Carrying a lower bound's operators from one geometry to the next: 5 electrons in 4 orbitals of CH₂=CHCH₂···H···F with H1 1.13 Å from C2 and 1.63 Å from F

The reacting complex CH₂=CHCH₂···H···F, with H1 1.13 Å from C2 and 1.63 Å from F, in a straight line. We keep 5 electrons in 4 localized ROHF/6-31G* orbitals of the doublet, and freeze the other 28. Filled in the mean field: 1 = σ(H1–C2), 2 = p(F). Half filled: 3 = p′(F). Empty: 4 = σ*(H1–C2).

Let a_p and b_p remove an up and a down electron from orbital p, and E_pq = a_p†a_q + b_p†b_q. Then H = Σ h_pq E_pq + ½ Σ (pq|rs) (E_pq E_rs − δ_qr E_ps) is defined by these rounded integrals, with h_pq = h_qp and (pq|rs) = (qp|rs) = (rs|pq). Any others are set to zero. That can drop small repulsion integrals. With that and the rounding, this H is only a model of the active space. Energies are in millihartree.
h11 = −2166, h22 = −2963, h33 = −2964, h44 = −1313, h12 = −1, h13 = 218, h14 = −170, h24 = 2, h34 = −129
(11|11) = 658, (11|22) = 277, (11|33) = 306, (11|44) = 624, (22|22) = 920, (22|33) = 821, (22|44) = 287, (33|33) = 904, (33|44) = 317, (44|44) = 638
(12|12) = 2, (13|13) = 31, (14|14) = 153, (23|23) = 45, (24|24) = 3, (34|34) = 21
(11|13) = 60, (11|14) = 22, (11|34) = −25, (22|13) = −92, (22|14) = 46, (22|34) = 82, (33|13) = −100, (33|14) = 46, (33|34) = 90, (44|13) = 50, (44|14) = 25, (44|34) = −25
(12|23) = −7, (13|14) = −20, (13|34) = −20, (14|34) = 24, (23|24) = 6

E₀ is the lowest energy of this finite-basis H for N↑ = 3 up and N↓ = 2 down electrons. Write u_p = a_p†a_p and d_p = b_p†b_p for the occupations. ⟨H⟩ is linear in the moments, the expectation values of normal-ordered products, which make up the reduced density matrices (RDMs). As H is real, we can take the state to be real, so that a product and its adjoint have the same moment. Minimizing ⟨H⟩ over all values of the moments that meet a chosen set of necessary conditions is a semidefinite program, and gives a lower bound (the variational 2-RDM method, or bootstrap).

The N-representability conditions that we impose are:
- Sum rules: ⟨(N↑ − 3)X⟩ = ⟨(N↓ − 2)X⟩ = 0, where X is 1, a_p†a_q or b_p†b_q.
- Box bounds: a product of occupations has a moment between 0 and 1, and any other moment is within ±0.5.
- ⟨A†A⟩ ≥ 0 for each single operator A that is a product of one or two creators or annihilators.
- The square O†O has ⟨O†O⟩ ≥ 0 for every real combination O of the operators in a chosen basis, so that their moment matrix ⟨A†B⟩ is positive semidefinite. It has a block for each way of changing N↑ and N↓: a†a (with b†b and 1), a†b, b†a, aa, ba, bb, a†a†, a†b†, b†b†, a, b, a† and b†. Complete blocks give the P (pair), Q (hole pair) and G (particle–hole) conditions.

This H is small enough to diagonalize, so we do that first. To make a trial state, we take the main kets of the exact lowest state, and optimize and round their amplitudes. This trial state, which we don't normalize, gives an upper bound. In its kets, pq creates the singlet pair a_p†b_q† + a_q†b_p†, pp creates a_p†b_p†, and a lone p creates a_p†.
ψ = 200|11 22 3⟩ − 18|22 44 3⟩ − 5|22 34 1⟩ − 4|22 33 4⟩ − 3|14 22 3⟩ + 3|22 44 1⟩
Its energy is U ≈ −8377.188, and its correlation energy, counted from its first ket, is 15.2. The orbitals hold 1.98, 2.00, 1.00 and 0.02 electrons. By the gap we mean U minus the lower bound, and by a gain or loss a rise or fall of the lower bound. We also solve with complete blocks beforehand, and use that bound and E₀ to judge our progress and decide when to stop.

We start with these operators in the basis:
Complete blocks: aa, ba, bb
The bound is then −8955.

At each step we look for single operators or small groups that would rule out the current minimizer, and shortlist them, mainly by cheap estimates that use ψ. We try each candidate by solving again, and keep the one that raises the bound most per operator. Those that we show or work through are picked afterwards: the winner, and a sample that favours large gains and violations. Choices are made before rounding, and ties or very near ties are broken arbitrarily. Gains, losses and computed bounds follow from the rounded gaps, so a very small gain or loss shows as zero. Moments, matrix entries, weights and other diagnostics are each rounded from unrounded values, so they can disagree in the last digits, or show as zero when small. Numbers are computed in floating point unless they are called proved. Proved bounds are rounded outwards, and the windows between them come from the printed numbers, as do percentages. By the minimizer we mean the optimal moments, taken near their analytic centre if they aren't unique.

The dual solution is a certificate: it writes ⟨H⟩ as the bound plus nonnegative terms, such as weighted squares. A term's slack is its value in ψ, so the slacks add up to the gap and show where the bound, or ψ, falls short. In a tight certificate, an operator's square can therefore have a large weight only if the operator nearly annihilates ψ. A certificate's split into squares isn't unique, so squares that we quote in different places can come from different splits.

Step 1. The gap is 578. We try 22 candidates, and show 8.
Slack in each block or other part of the certificate, leaving out any that rounds to zero: box bounds 273, single operators 4, aa 24, ba 246, bb 31.
Terms with most slack, taking at most one from each block: the square of b2a3 − 0.51 b2a1 + 0.37 b3a2 + 0.33 b2a4 + … with weight 104 has 133; 224(0.5 + ⟨u1b1†b3⟩) has 112.
(a) The minimizer has ⟨u1b1†b3⟩ = −0.5 (0.00 in ψ; coefficient 120 in ⟨H⟩, counting every term with this moment), ⟨u1d3⟩ = 0.60 (0.00 in ψ), ⟨d1⟩ = 0.90, ⟨d3⟩ = 0.62, ⟨u1d1⟩ = 0.85 and ⟨b1†b3⟩ = 0.13. For O = a1†b1 − a1†b3,
⟨O†O⟩ = [⟨d1⟩ − ⟨u1d1⟩] + [⟨d3⟩ − ⟨u1d3⟩] − 2[⟨b1†b3⟩ − ⟨u1b1†b3⟩] = 0.05 + 0.02 − 1.26 = −1.19, against less than 0.01 in ψ.
Adding a1†b1 and a1†b3 would constrain ⟨u1b1†b3⟩, whose box-bound term has slack 112. They gain 141.
(b) The minimizer has ⟨d1a1†a3⟩ = −0.5 (0.00 in ψ; coefficient 120 in ⟨H⟩), ⟨a1†a3⟩ = 0.20 (0.00 in ψ; coefficient 436 in ⟨H⟩), ⟨u1⟩ = 0.95, ⟨u3⟩ = 1 and ⟨u3d1⟩ = 0.90. For O = a1†b1† + a3†b1†,
⟨O†O⟩ = [1 − ⟨u1⟩ − ⟨d1⟩ + ⟨u1d1⟩] + [1 − ⟨u3⟩ − ⟨d1⟩ + ⟨u3d1⟩] + 2[⟨d1a1†a3⟩ − ⟨a1†a3⟩] = 0.00 + 0.00 − 1.40 = −1.40, against 0.01 in ψ.
Adding a1†b1† and a3†b1† would constrain ⟨d1a1†a3⟩, whose box-bound term has slack 83. They gain 164.
(c) The minimizer has ⟨d1a1†a3⟩ = −0.5 (0.00 in ψ; coefficient 120 in ⟨H⟩) and ⟨u1b1†b3⟩ = −0.5 (0.00 in ψ; coefficient 120 in ⟨H⟩). For A = a1†b1†, B = a3†b1† and C = a1†b3†,
⟨A†A⟩ = 1 − ⟨u1⟩ − ⟨d1⟩ + ⟨u1d1⟩ = 0
⟨A†B⟩ = −⟨a1†a3⟩ + ⟨d1a1†a3⟩ = −0.70, ⟨B†B⟩ = 1 − ⟨u3⟩ − ⟨d1⟩ + ⟨u3d1⟩ = 0
⟨A†C⟩ = −⟨b1†b3⟩ + ⟨u1b1†b3⟩ = −0.63, ⟨B†C⟩ = ⟨a1†b3†b1a3⟩ = 0.10, ⟨C†C⟩ = 1 − ⟨u1⟩ − ⟨d3⟩ + ⟨u1d3⟩ = 0.03
So O = A + 0.7B + 0.6C has ⟨O†O⟩ = −1.6, against 0.02 in ψ.
Adding a1†b1†, a1†b3† and a3†b1† would constrain ⟨u1b1†b3⟩ and ⟨d1a1†a3⟩, whose box-bound terms have slack 112 + 83 = 195. They gain 337.
Gains from other candidates: u1, u2 and b3†b1 → 66; a1†b3 and a3†b3 → 54; b1†a1 and b1†a3 → 128; a1†b1† and a1†b3† → 153; a1†b1†, a2†b1† and a3†b1† → 164.
We keep a1†b1†, a1†b3† and a3†b1†. Since a1†b1† puts an electron into the nearly full σ(H1–C2), it nearly annihilates ψ, and its square averages to only 0.0084 there. The new certificate has a1†b1† in the square of a1†b1† + 0.28 a3†b1† + 0.28 a1†b3†, with weight 542.

Step 2. The gap is 240.9. We try 22 candidates.
Terms with most slack: the square of b2a3 + 0.48 b3a2 + 0.43 b2a4 − 0.08 b1a2 + … with weight 93 has 94; the square of a4a2 + 0.34 a3a2 − 0.03 a2a1 + … with weight 156 has 20.
The off-diagonal moments that lower the minimizer's energy most, relative to ψ, are ⟨u3b1†b3⟩ = 0.45 (0.00 in ψ; coefficient −200 in ⟨H⟩), ⟨d3a1†a3⟩ = 0.32 (0.00 in ψ; coefficient −200 in ⟨H⟩) and ⟨u2a3†a4⟩ = −0.31 (0.00 in ψ; coefficient 152 in ⟨H⟩).
As a check, we then solve for each operator not yet in block a†b†, with these gains: a1†b2† → 0.1; a1†b4† → 22.9; a2†b1† → 0.3; a2†b2† → 11.3; a2†b3† → 0.2; a2†b4† → 0.1; a3†b2† → 0.3; a3†b3† → 46.0; a3†b4† → 8.1; a4†b1† → 32.0; a4†b2† → 0.0; a4†b3† → 2.2; a4†b4† → 14.6.
The best of these is also the best of our candidates. We keep a3†b3†, which puts a pair into p′(F). The new certificate has a3†b3† in the square of a3†b3† + 0.05 a1†b1† − 0.04 a1†b3† − 0.03 a3†b1†, with weight 471, and its cross terms with a3†b3† supply 47 of the coefficient 62 of ⟨a1†b1†b3a3⟩ in ⟨H⟩.

If a square averages to −v at the minimizer, forcing it up to zero should raise the bound by about kv²/2, where k is its stiffness. A new operator often gains more than that, since it allows other squares too. One extra solve gives the stiffness of every square: 1/k = gᵀ(∇²Φ)⁻¹g, where g is the gradient of that average with respect to the independent moments, and Φ = −μ Σ log det is the interior-point solver's barrier, summed over the blocks and scalar inequalities, at the central path's point with μ = gap/200. These estimates can be a poor guide, so we leave them out at steps where box bounds account for much of the gap, and out of a step's table, or its set of worked examples, if that has an estimate far above the gap.

Step 3. The gap is 194.9. We try 22 candidates, and show 7.
add | lowest eigenvector of the enlarged matrix | eigenvalue −v | eigenvector's square in ψ | k | kv²/2 | gain
a2†b2, a3†b3 | 0.7 a2†b2 − 0.7 a3†b3 | −0.40 | <0.001 | 800 | 64 | 18.7
a2†b3, a3†b2 | 0.7 a2†b3 − 0.7 a3†b2 | −0.39 | <0.001 | 780 | 59 | 21.4
a1†b2† | 0.7 a1†b2† − 0.6 a3†b1† + 0.3 a1†b1† − 0.2 a3†b3† + … | −0.40 | 0.001 | 18 | 1.4 | 0.1
a2†b1† | 0.7 a2†b1† + 0.6 a3†b3† + 0.3 a3†b1† + 0.2 a1†b1† + … | −0.59 | 0.001 | 31 | 5.4 | 0.3
a2†b2† | 0.7 a2†b2† + 0.6 a3†b3† − 0.3 a3†b1† + 0.1 a1†b3† + … | −0.48 | 0.001 | 530 | 61 | 35.7
a4†b1† | 0.7 a4†b1† − 0.5 a3†b1† − 0.4 a1†b1† − 0.2 a3†b3† + … | −0.28 | 0.002 | 850 | 33 | 34.3
a4†b2† | 0.8 a1†b3† − 0.4 a3†b1† − 0.3 a4†b2† + 0.2 a1†b1† + … | −0.050 | 0.0063 | 190 | 0.2 | 0.2
We keep a2†b2†, which puts a pair into p(F). Since a2†b2† puts an electron into the nearly full p(F), it nearly annihilates ψ, and its square averages to about 0 there. The new certificate has a2†b2† in the square of a2†b2† + 0.09 a3†b3† + …, with weight 452, and its cross terms with a2†b2† supply 80 of the coefficient 90 of ⟨a2†b2†b3a3⟩ in ⟨H⟩.

In tables, O combines the new operators, and perhaps some already in the basis, so that its square has a negative average at the minimizer.

Steps 4 to 18, showing only what we keep:
step | gap | add | O | ⟨O†O⟩ | in ψ | gain
4 | 159.2 | a4†b1† | a4†b1† − 0.9 a3†b1† | −0.38 | 0.001 | 36.2
5 | 123.0 | a1†b4† | a1†b3† − a1†b4† | −0.49 | 0.005 | 34.7
6 | 88.3 | a2†b2, a3†b3 | a2†b2 − a3†b3 | −0.92 | 0.001 | 30.6
7 | 57.7 | a4†b4† | a1†b1† + 0.2 a4†b4† | −0.027 | 0.012 | 11.3
8 | 46.4 | a1†b3 | a1†b3 + a2†b2 | −0.88 | <0.001 | 8.7
9 | 37.7 | a1†a3†, a1†a4† | a1†a3† − a1†a4† | −0.34 | 0 | 15.0
10 | 22.70 | a3†b1 | a2†b2 + a3†b1 | −1.0 | 0 | 6.84
11 | 15.86 | a3†a4† | a1†a3† − a3†a4† | −0.28 | 0 | 4.81
12 | 11.05 | a4†b3† | a3†b1† − 0.1 a4†b3† | −0.012 | 0.0058 | 3.37
13 | 7.68 | a1†b1 | a1†b1 − a2†b2 | −1.0 | <0.01 | 2.81
14 | 4.87 | a3†b4† | a3†b4† − 0.9 a1†b1† | −0.090 | 0.0074 | 2.04
15 | 2.831 | a3†b4 | a2†b2 − a3†b4 | −0.20 | <0.001 | 1.149
16 | 1.682 | a2†b4† | a1†b4† + a2†b4† | −0.50 | 0.001 | 0.714
17 | 0.968 | a4†b3 | a2†b2 − 0.4 a4†b3 | −0.0075 | 0 | 0.142
18 | 0.826 | a4†b4 | a2†b2 − a4†b4 | −0.015 | 0.0001 | 0.129

With 22 operators added, the gap is 0.697. We stop here, and accept this gap against the 0.114 that complete blocks would leave. We try removing each operator in turn, and drop 12 that add little. We keep these, with a gap of 0.706:
Complete blocks: bb
Block a†b: a1†b1, a1†b3, a2†b2, a3†b1, a3†b3, a3†b4, a4†b3, a4†b4
Block ba: all but b2a1, b1a2, b2a2, b3a2, b2a3 and b2a4
Block a†a†: a1†a3†, a1†a4†, a3†a4†
Block a†b†: all but a1†b2†, a2†b1†, a2†b3†, a3†b2† and a4†b2†

The sum-of-squares certificate for the conditions that we chose, rounded to rational numbers and verified in exact arithmetic, proves E₀ ≥ −8377.895. These are some of its main squares:
weight | operator | slack
880 | a1†b1† + 0.14 a1†b3† + 0.09 a4†b4† + 0.06 a3†b3† + … | 0.23
762 | b4a4 − 0.14 b3a4 + 0.09 b1a1 − 0.04 b4a3 + … | 0.02
536 | a3†b1† − 0.2 a4†b1† − 0.18 a1†b4† + 0.1 a1†b3† + … | 0.02
378 | b4a1 + 0.21 b4a3 + 0.11 b1a4 + 0.08 b3a4 + … | 0.02
To see why a1†b1† and a4†b4† go together, note that a1†b1†|22 44 3⟩ = a4†b4†|11 22 3⟩. These kets have amplitudes −18 and 200 in ψ, so they cancel in a1†b1† + 0.09 a4†b4†. Its square averages to 0.00040 in ψ, against 0.0084 for a1†b1† alone.
Note that b4a4|22 44 3⟩ = b1a1|11 22 3⟩. These kets have amplitudes −18 and 200 in ψ, so they cancel in b4a4 + 0.09 b1a1. Its square averages to 0.00022 in ψ, against 0.0082 for b4a4 alone.

With the trial state, we have proved −8377.895 ≤ E₀ ≤ −8377.187, a window of 0.708, or 4.7% of ψ's correlation energy. Our earlier diagonalization gave E₀ ≈ −8377.302, so the lower bound is off by 0.593 and the upper by 0.115.

The next geometry: 5 electrons in 4 orbitals of CH₂=CHCH₂···H···F with H1 1.49 Å from C2 and 1.05 Å from F. The orbitals are now 1 = σ(H1–F), 2 = p(F), 3 = sp(C2), 4 = σ*(C2–H1–F). We number each geometry's orbitals to match the last as well as we can, by their names, integrals and mean-field density, and carry each operator over by those numbers. H now has these integrals:
h11 = −3458, h22 = −3118, h33 = −1696, h44 = −1936, h12 = −1, h13 = 357, h14 = −327, h23 = −1, h24 = −1, h34 = 449
(11|11) = 837, (11|22) = 709, (11|33) = 366, (11|44) = 657, (22|22) = 892, (22|33) = 296, (22|44) = 522, (33|33) = 495, (33|44) = 429, (44|44) = 640
(12|12) = 55, (13|13) = 63, (14|14) = 157, (23|23) = 6, (24|24) = 20, (34|34) = 84
(11|13) = −124, (11|14) = 75, (11|34) = −136, (22|13) = −144, (22|14) = 160, (22|34) = −130, (33|13) = 40, (33|14) = −19, (33|34) = 61, (44|13) = −33, (44|14) = −33, (44|34) = −71
(12|23) = −15, (12|24) = 26, (13|14) = −74, (13|34) = 48, (14|34) = −20, (23|24) = −9

As before, we first diagonalize H, solve with complete blocks, and make a trial state:
ψ = 500|11 22 3⟩ − 37|22 44 3⟩ + 24|22 34 1⟩ − 21|22 33 4⟩ − 13|22 33 1⟩ + 8|14 22 3⟩ − 5|11 44 3⟩ − 5|22 44 1⟩ − 3|11 33 4⟩
Its energy is U ≈ −9156.652, and its correlation energy, counted from its first ket, is 18.7. The orbitals hold 1.98, 2.00, 1.00 and 0.02 electrons.

With the same 38 operators, the bound is −9209.9 and the gap is 53.2. This is what removing some of them would lose, for the last H and for this one:
operator | loss before | loss now
a3†b3 | 45.0 | 6.9
b1a1 | 5.09 | 4.1
b4a1 | 2.48 | 129.5
a1†a3† | 100.8 | 260
a1†b4† | 41.5 | 54.6
a3†b1† | 50.9 | 46.4
a4†b3† | 9.02 | 27.9

Step 1. The gap is 53.2. We try 25 candidates, and show 9.
Slack by part: box bounds 52, ba 1.
Terms with most slack: 52(0.5 + ⟨a1†b2†b4a2⟩) has 26; 52(0.5 + ⟨a2†b1†b2a4⟩) has 26.
(a) The minimizer has ⟨a1†b2†b4a2⟩ = −0.5 (0.00 in ψ; coefficient 52 in ⟨H⟩), ⟨u1⟩ = 0.99, ⟨u2⟩ = 1.00, ⟨d2⟩ = 0.99, ⟨d4⟩ = 0.01, ⟨u1d2⟩ = 0.98 and ⟨u2d4⟩ = 0.01. For O = a1†b2† + a2†b4†,
⟨O†O⟩ = [1 − ⟨u1⟩ − ⟨d2⟩ + ⟨u1d2⟩] + [1 − ⟨u2⟩ − ⟨d4⟩ + ⟨u2d4⟩] + 2⟨a1†b2†b4a2⟩ = 0.00 + 0.00 − 1.00 = −1.00, against less than 0.01 in ψ.
Adding a1†b2† would constrain ⟨a1†b2†b4a2⟩, whose box-bound term has slack 26. It gains 26.0.
(b) The minimizer has ⟨u1d4⟩ = 0.00 and ⟨u2d2⟩ = 0.99. For O = a1†b4 − a2†b2,
⟨O†O⟩ = [⟨d4⟩ − ⟨u1d4⟩] + [⟨d2⟩ − ⟨u2d2⟩] + 2⟨a1†b2†b4a2⟩ = 0.01 + 0.00 − 1.00 = −0.99, against 0.01 in ψ.
Adding a1†b4 would constrain ⟨a1†b2†b4a2⟩, whose box-bound term has slack 26. It gains 26.7.
Gains from other candidates: a2†a1 and b2†b4 → 25.9; a2†a4 and b2†b1 → 25.9; a2†b3 → 0.0; a4†b1 → 25.5; b1†a4, b2†a2 and b4†a1 → 40.0; b2†a2 and b4†a1 → 15.5; b1a2 and b2a4 → 20.7.
We keep a1†b4, which moves an electron from σ*(C2–H1–F) to σ(H1–F) and flips its spin. The operator a1†b4 + 1.2 a1†b3 takes an electron from the combination of orbitals φ4 + 1.2φ3 (where φ_p is orbital p), which holds only 0.001 down electrons. So its square averages to only 0.00055 in ψ, against 0.0054 for a1†b4 alone. The new certificate has a1†b4 in the square of a4†b4 + 0.55 a1†b4 + 0.39 a1†b1 + 0.2 a1†b3 − 0.14 a2†b2 + …, with weight 329, and its cross terms with a1†b4 supply all of the coefficient 52 of ⟨a1†b2†b4a2⟩ in ⟨H⟩.

Step 2. The gap is 26.45. We try 23 candidates.
Terms with most slack: 52(0.5 + ⟨a2†b1†b2a4⟩) has 26.
Off the diagonal, the energy is lowered most by ⟨a2†b1†b2a4⟩ = −0.5 (0.00 in ψ; coefficient 52 in ⟨H⟩), ⟨b1†b4⟩ = −0.028 (−0.033 in ψ; coefficient −654 in ⟨H⟩) and ⟨b1†b3⟩ = 0.022 (0.026 in ψ; coefficient 714 in ⟨H⟩).
As a check, we then solve for each operator not yet in block a†b, with these gains: a1†b2 → 0.00; a2†b1 → 0.00; a2†b3 → 0.00; a2†b4 → 0.02; a3†b2 → 0.00; a4†b1 → 24.81; a4†b2 → 0.00.
And for each not yet in block ba: b2a1 → 0.00; b1a2 → 0.00; b2a2 → 0.12; b3a2 → 0.00; b2a3 → 0.00; b2a4 → 0.00.
And for each not yet in block a†b†: a1†b2† → 0.00; a2†b1† → 0.08; a2†b3† → 0.13; a3†b2† → 0.00; a4†b2† → 0.00.
The best of these is also the best of our candidates. We keep a4†b1, which moves an electron from σ(H1–F) to σ*(C2–H1–F) and flips its spin. Note that a1†b4|22 44 3⟩ = −a4†b1|11 22 3⟩. These kets have amplitudes −37 and 500 in ψ, so they cancel in a1†b4 − 0.074 a4†b1. Its square averages to 0 in ψ, against 0.0054 for a1†b4 alone. The new certificate has a4†b1 in the square of a1†b1 − 0.9 a1†b4 − 0.66 a2†b2 + 0.16 a4†b1 + …, with weight 251, and its cross terms with a4†b1 supply all of the coefficient 52 of ⟨a2†b1†b2a4⟩ in ⟨H⟩.

Step 3. The gap is 1.636. We try 22 candidates, and show 10.
Terms with most slack: the square of a2†b2 − 0.07 a1†b4 − 0.06 a1†b1 − 0.04 a4†b1 + … with weight 550 has 1.33.
(a) The minimizer has ⟨d3a2†a4⟩ = 0.034 (0.000 in ψ; coefficient 0 in ⟨H⟩), ⟨d3⟩ = 0.007, ⟨u2d3⟩ = 0.007 and ⟨u4d3⟩ = 0.005. For O = a2†b3 + a4†b3,
⟨O†O⟩ = [⟨d3⟩ − ⟨u2d3⟩] + [⟨d3⟩ − ⟨u4d3⟩] − 2⟨d3a2†a4⟩ = 0.000 + 0.002 − 0.068 = −0.066, against 0.0007 in ψ.
Adding a2†b3 would give the enlarged matrix the lowest eigenvalue −0.035, whose eigenvector's square has stiffness 0.10, which suggests a gain of less than 0.001. It gains 0.002. The new minimizer satisfies this square mainly by moving ⟨d3a2†a4⟩ from 0.034 to −0.001.
(b) The minimizer has ⟨b2†b3⟩ = 0.04 (0.00 in ψ; coefficient −2 in ⟨H⟩). For A = a1†b2† and B = a1†b3†,
⟨A†A⟩ = 1 − ⟨u1⟩ − ⟨d2⟩ + ⟨u1d2⟩ = 0.000
⟨A†B⟩ = −⟨b2†b3⟩ + ⟨u1b2†b3⟩ = −0.0093, ⟨B†B⟩ = 1 − ⟨u1⟩ − ⟨d3⟩ + ⟨u1d3⟩ = 0.005
So O = A + 0.8B has ⟨O†O⟩ = −0.012, against 0.0036 in ψ.
Adding a1†b2† would give eigenvalue −0.0086 and stiffness 0.12, so we expect less than 0.001. It gains 0.834.
(c) The minimizer has ⟨a2†b1†b2a4⟩ = −0.049 (0.00 in ψ; coefficient 52 in ⟨H⟩), ⟨u2⟩ = 1.00, ⟨u4⟩ = 0.01, ⟨u2d2⟩ = 1.00 and ⟨u4d1⟩ = 0.00. For O = b2†a2 − 0.9 b1†a4,
⟨O†O⟩ = [⟨u2⟩ − ⟨u2d2⟩] + 0.81[⟨u4⟩ − ⟨u4d1⟩] + 1.8⟨a2†b1†b2a4⟩ = 0.000 + 0.008 − 0.088 = −0.080, against 0.0077 in ψ.
Adding b1†a4 and b2†a2 would give eigenvalue −0.043 and stiffness 1200, so we expect 1.1. They gain 1.168.
Gains from other candidates: a2†a4 and b2†b1 → 1.377; a3†b2 → 0.000; a4†b2 → 0.000; a2†b1† → 0.124; a2†b1† and a4†b2† → 1.460; a3†b2† → 0.000; a4†b2† → 0.000.
We keep a1†b2†, which puts a pair into σ(H1–F) and p(F). The new certificate has a1†b2† in the square of a1†b2† + 0.96 a2†b4†, with weight 271.

Step 4. The gap is 0.802. We try 22 candidates, and show 8.
Terms with most slack: the square of a2†b2 + 0.82 a1†b4 − 0.18 a1†b1 + 0.16 a1†b3 + … with weight 241 has 0.26; the square of a2†b2† − 0.15 a1†b1† + 0.1 a2†b4† + 0.1 a4†b1† + … with weight 491 has 0.18.
add | eigenvector | −v | in ψ | k | kv²/2 | gain
a2†b3 | 0.7 a2†b3 + 0.5 a4†b3 − 0.5 a2†b2 + … | −0.039 | 0.0003 | 0.049 | <0.001 | 0.000
a3†b2 | 0.7 a3†b2 − 0.7 a3†b3 + 0.1 a3†b4 + 0.04 a3†b1 + … | −0.024 | 0.0012 | 0.050 | <0.001 | 0.000
b1†a4, b2†a2 | 0.7 b2†a2 − 0.7 b1†a4 | −0.025 | 0.0047 | 920 | 0.29 | 0.335
b2†a4, b3†a4 | 0.7 b2†a4 + 0.7 b3†a4 | −0.046 | 0.0030 | 0.050 | <0.001 | 0.000
b2a1 | 0.7 b4a4 + 0.6 b3a1 + 0.3 b4a3 − 0.08 b2a1 + … | −0.0037 | 0.0058 | 16000 | 0.11 | 0.140
b2a4 | 0.7 b3a4 − 0.7 b2a4 + 0.07 b1a4 − 0.04 b4a4 + … | −0.046 | 0.0047 | 0.050 | <0.001 | 0.000
a2†b1† | 0.7 a2†b1† + 0.7 a4†b1† + 0.1 a2†b4† − 0.1 a1†b1† + … | −0.015 | 0.0001 | 0.051 | <0.001 | 0.402
a2†b3† | 0.7 a2†b2† + 0.7 a2†b3† − 0.08 a2†b4† − 0.06 a1†b2† + … | −0.026 | 0.0002 | 0.051 | <0.001 | 0.496
We keep a2†b3†, which puts a pair into p(F) and sp(C2).

With 4 operators added, the gap is 0.306. We stop here, and accept this gap against the 0.014 that complete blocks would leave. We try removing each operator in turn, but drop none.

The sum-of-squares certificate for the conditions that we chose, rounded to rational numbers and verified in exact arithmetic, proves E₀ ≥ −9156.958. These are some of its main squares:
weight | operator | slack
990 | a1†b1† − 0.22 a1†b4† + 0.09 a1†b3† − 0.09 a3†b4† + … | 0.002
539 | a3†b1† + 0.34 a3†b3† − 0.28 a3†b4† − 0.14 a1†b4† + … | 0.002
521 | a1†b4 + 0.43 a2†b2 − 0.31 a1†b3 − 0.29 a3†b4 + … | 0.003
481 | b4a4 − 0.37 b4a1 − 0.33 b1a4 + 0.08 b4a3 + … | 0.062

With the trial state, we have proved −9156.958 ≤ E₀ ≤ −9156.652, a window of 0.306, or 1.6% of ψ's correlation energy. Our earlier diagonalization gave E₀ ≈ −9156.667, so the lower bound is off by 0.291 and the upper by 0.015.

The next geometry: 5 electrons in 4 orbitals of CH₂=CHCH₂···H···F with H1 2.38 Å from C2 and 0.94 Å from F. The orbitals are now 1 = σ(H1–F), 2 = p(F), 3 = sp(C2), 4 = σ*(H1–F). H now has these integrals:
h11 = −3680, h22 = −3118, h33 = −1209, h44 = −2120, h13 = 102, h14 = 467, h34 = −194
(11|11) = 936, (11|22) = 751, (11|33) = 216, (11|44) = 721, (22|22) = 897, (22|33) = 179, (22|44) = 577, (33|33) = 529, (33|44) = 258, (44|44) = 660
(12|12) = 70, (13|13) = 4, (14|14) = 183, (24|24) = 25, (34|34) = 19
(11|13) = −40, (11|14) = −136, (11|34) = 60, (22|13) = −39, (22|14) = −197, (22|34) = 50, (33|13) = 12, (33|14) = 29, (33|34) = −51, (44|13) = −18, (44|14) = −19, (44|34) = 49
(12|23) = −4, (12|24) = −33, (13|14) = 22, (13|34) = −3, (14|34) = −7, (23|24) = 3

As before, we first diagonalize H, solve with complete blocks, and make a trial state:
ψ = 500|11 22 3⟩ − 40|22 44 3⟩ − 6|11 44 3⟩ + 6|22 33 4⟩ + 4|14 22 3⟩
Its energy is U ≈ −9337.178, and its correlation energy, counted from its first ket, is 15.2. The orbitals hold 1.99, 2.00, 1.00 and 0.01 electrons.

With the same 42 operators, the bound is −9337.533 and the gap is 0.355. This is what removing some of them would lose, for the last H and for this one:
operator | loss before | loss now
a1†b1 | 55.0 | 69.9
a1†b3 | 7.87 | 21.32
a1†b4 | 1.247 | 1.990
a2†b2 | 139.9 | 137.8
a3†b1 | 15.00 | 4.00
b4a2 | 2.93 | 0.000
a1†b1† | 79.0 | 91.1
a1†b2† | 1.330 | 2.362
a3†b4† | 10.10 | 3.02

We add nothing here, and accept this gap against the 0.070 that complete blocks would leave. We try removing each operator in turn, and drop b4a2, b3a3, b4a3 and b2b1, which add little. The gap is then 0.360.

The sum-of-squares certificate for the conditions that we chose, rounded to rational numbers and verified in exact arithmetic, proves E₀ ≥ −9337.538. These are some of its main squares:
weight | operator | slack
1162 | a1†b1† + 0.16 a1†b4† + 0.08 a4†b4† + 0.06 a2†b2† + … | 0.022
900 | a2†b2† − 0.03 a4†b1† + … | 0.101
722 | a1†b4 − 0.51 a2†b2 + 0.19 a1†b1 − 0.09 a4†b1 + … | 0.063
402 | b4a4 + 0.44 b4a1 + 0.41 b1a4 + 0.07 b3a4 + … | 0.093
Note that a1†b1†|22 44 3⟩ = a4†b4†|11 22 3⟩. These kets have amplitudes −40 and 500 in ψ, so they cancel in a1†b1† + 0.08 a4†b4†. Its square averages to 0.00014 in ψ, against 0.0065 for a1†b1† alone.

With the trial state, we have proved −9337.538 ≤ E₀ ≤ −9337.177, a window of 0.361, or 2.4% of ψ's correlation energy. Our earlier diagonalization gave E₀ ≈ −9337.248, so the lower bound is off by 0.290 and the upper by 0.071.

Here is a summary, with the gap that each H has if we give it the final basis, or complete blocks:
H1–C2 minus H1–F in Å | gap at first | added | dropped | kept | gap then | with the final basis | with complete blocks
−0.5 | 578 | 22 | 12 | 38 | 0.706 | 5.30 | 0.114
0.44 | 53.2 | 4 | 0 | 42 | 0.306 | 5.22 | 0.014
1.44 | 0.355 | 0 | 4 | 38 | 0.360 | 0.360 | 0.070